Anisotropic chiral two-photon Rabi model with a cross-Kerr term: sixth level of a sector

A doublet (σz = ±1, σ₊ = σ₋† = |↑⟩⟨↓|) couples to untruncated oscillators a and b. In units of a's quantum,
H = a†a + 0.75b†b + 1.5σz + 0.1a†a b†b + 0.25(a²σ₊ + a†²σ₋) + 0.2(b†²σ₊ + b²σ₋).
Enclose the sixth-lowest eigenvalue E among the states that H connects to |0,0,↓⟩ (no quanta in a, none in b).

Bounds are rounded outwards (lower ones down, upper ones up). Gaps come from the printed numbers.

a²σ₊ annihilates |0,0,↓⟩, and b†²σ₊ and a†²σ₋ alternately generate |0,0,↓⟩, |0,2,↑⟩, |2,2,↓⟩, |2,4,↑⟩, |4,4,↓⟩, …. In this chain d(n) = ⟨n|H|n⟩ and β(n) = ⟨n−1|H|n⟩², counting sites from 0.
|2j,2j,↓⟩: d(2j) = 2j + 0.75(2j) − 1.5 + 0.1(2j)² = 0.4j² + 3.5j − 1.5, β(2j) = 0.0625(2j)(2j−1).
|2j,2j+2,↑⟩: d(2j+1) = 2j + 0.75(2j+2) + 1.5 + 0.1(2j)(2j+2) = 0.4j² + 3.9j + 3, β(2j+1) = 0.04(2j+2)(2j+1).
Thus d = −1.5, 3, 2.4, 7.3, 7.1, 12.4, 12.6, 18.3, … and β = 0, 0.08, 0.125, 0.48, 0.75, 1.2, 1.875, 2.24, ….

For any weight q > 0, a link can lower the energy by at most qψ(n)² + (β/q)ψ(n−1)², by a completed square. So H ≥ diag R, with R(n) = d(n) − q(n) − β(n+1)/q(n+1) and q(0) = 0. For the tail, q(2j) = 0.125(2j) and q(2j+1) = 0.4(2j+2) give
R(2j) = 0.4j² + 3.5j − 1.5 − 0.125(2j) − 0.1(2j+1) = 0.4j² + 3.05j − 1.6,
R(2j+1) = 0.4j² + 3.9j + 3 − 0.4(2j+2) − 0.5(2j+1) = 0.4j² + 2.1j + 1.7.
Beyond site 9, R(n) ≥ R(11) = 22.2 ≥ x = 11.102, so there the pivots of H − x, eliminated inwards by p(n) = d(n) − x − β(n+1)/p(n+1), are at least q(n). From q(10) = 1.25, rounding down:
p(9): 13.898 − 5.625/1.25 → 9.398
p(8): 7.798 − 3.6/9.398 → 7.414
p(7): 7.198 − 3.5/7.414 → 6.725
p(6): 1.498 − 2.24/6.725 → 1.164
p(5): 1.298 − 1.875/1.164 → −0.313
p(4): −4.002 + 1.2/0.313 → −0.169
p(3): −3.802 + 0.75/0.169 → 0.635
p(2): −8.702 − 0.48/0.635 → −9.458
p(1): −8.102 + 0.125/9.458 → −8.089
p(0): −12.602 + 0.08/8.089 → −12.593
With five negative pivots, Sylvester's law of inertia allows at most five levels below x, so E ≥ 11.102.

Cutting the chain after site 9 can only raise each level (Ritz). At x = 11.105, rounding up:
p(9): 13.895 → 13.895
p(8): 7.795 − 3.6/13.895 → 7.536
p(7): 7.195 − 3.5/7.536 → 6.731
p(6): 1.495 − 2.24/6.731 → 1.163
p(5): 1.295 − 1.875/1.163 → −0.317
p(4): −4.005 + 1.2/0.317 → −0.219
p(3): −3.805 + 0.75/0.219 → −0.38
p(2): −8.705 + 0.48/0.38 → −7.441
p(1): −8.105 + 0.125/7.441 → −8.088
p(0): −12.605 + 0.08/8.088 → −12.595
Six are negative, so E < 11.105.

Likewise, with more digits and enough sites to converge, for levels 1 to 7:
level | uncoupled | lower | upper
1 | −1.5 | −1.5179 | −1.5178
2 | 2.4 | 2.1588 | 2.1589
3 | 3 | 3.1590 | 3.1591
4 | 7.1 | 6.2543 | 6.2544
5 | 7.3 | 8.0063 | 8.0064
6 | 12.4 | 11.1038 | 11.1039
7 | 12.6 | 13.7017 | 13.7018
Levels 2 and 3 stay at least 1.00 apart.

Levels 5 to 7 have the mean spacing D ≈ 2.85. Each row is a separate certificate, whose pivots keep more digits than the worked ones.
last site kept | lower (pivots) | upper (chain cut there) | gap/D | time
5 | 10.30 | 12.63 | 0.82 | 6 ms
6 | 10.88 | 11.29 | 0.14 | 5 ms
7 | 10.95 | 11.12 | 0.060 | 5 ms
8 | 11.1026 | 11.1043 | 6.0e-4 | 6 ms
10 | 11.10382540 | 11.10382640 | 3.5e-7 | 4 ms
11 | 11.103826108 | 11.103826182 | 2.6e-8 | 5 ms

The uncertified eigenvector's largest weights are 54.4% on |6,6,↓⟩, 39.3% on |4,6,↑⟩ and 3.3% on |4,4,↓⟩, with ⟨a†a⟩ ≈ 5.15, ⟨b†b⟩ ≈ 5.99 and ⟨σz⟩ ≈ −0.157.